Two-photon Rabi model: can a converged truncation be trusted?

A doublet (σz = ±1, σ₊ = σ₋† = |↑⟩⟨↓|) couples to an untruncated oscillator a. In units of a's quantum,
H = a†a + 4σz + 0.55(a² + a†²)(σ₊ + σ₋).
Among the states that H connects to |1,↓⟩ (one quantum), the lowest level seems to settle when a few are kept. Is that plateau the sector's ground energy?

Bounds are rounded outwards (lower ones down, upper ones up).

a²σ₊ annihilates |1,↓⟩, and a†²σ₊ and a†²σ₋ alternately generate |1,↓⟩, |3,↑⟩, |5,↓⟩, |7,↑⟩, |9,↓⟩, …. In this chain d(n) = ⟨n|H|n⟩ and β(n) = ⟨n−1|H|n⟩², counting sites from 0.
|4j+1,↓⟩: d(2j) = (4j+1) − 4 = 4j − 3, β(2j) = 0.3025(4j+1)(4j).
|4j+3,↑⟩: d(2j+1) = (4j+3) + 4 = 4j + 7, β(2j+1) = 0.3025(4j+3)(4j+2).
Thus d = −3, 7, 1, 11, 5, 15, 9, 19, … and β = 0, 1.815, 6.05, 12.705, 21.78, 33.275, 47.19, 63.525, ….

Cut after sites 1, 2, 3, 4, 6 and 8, the chain gives the upper bounds −3.17832, −3.20698, −3.21619, −3.21918, −3.22096 and −3.22136.

Further along, a flat wave of alternating sign has about this energy:
n | (d(n) + d(n+1))/2 | β(n+1) | β(n+2) | mean d minus both √β
2 | 6 | 12.705 | 21.78 | −2.23
4 | 10 | 33.275 | 47.19 | −2.64
10 | 22 | 153.065 | 181.5 | −3.84
20 | 42 | 546.315 | 598.95 | −5.85
40 | 82 | 2058.815 | 2159.85 | −9.85
100 | 202 | 12404.315 | 12650.55 | −21.8

Far out, d grows as 4j and √β as 2.2j. Put the amplitudes 1, −1, … on the 20 sites from n = 2j, which have 19 links between them. The energy is (Σd − 2Σ√β)/20:
j | Σd | Σ√β ≥ | energy ≤
2 | 560 | 297.76 | −1.7
10 | 1200 | 632.2 | −3.2
20 | 2000 | 1050.21 | −5.0
40 | 3600 | 1886.21 | −8.6
200 | 16400 | 8574.22 | −37.4
Its leading term is (4 − 38·2.2/20)j ≈ −0.180j, which tends to −∞. So H has no lower bound in this sector, and −3.22136 is not a ground-state energy.

Longer cuts give −3.22165 after site 18, −4.55 after site 30 and −9 after site 60.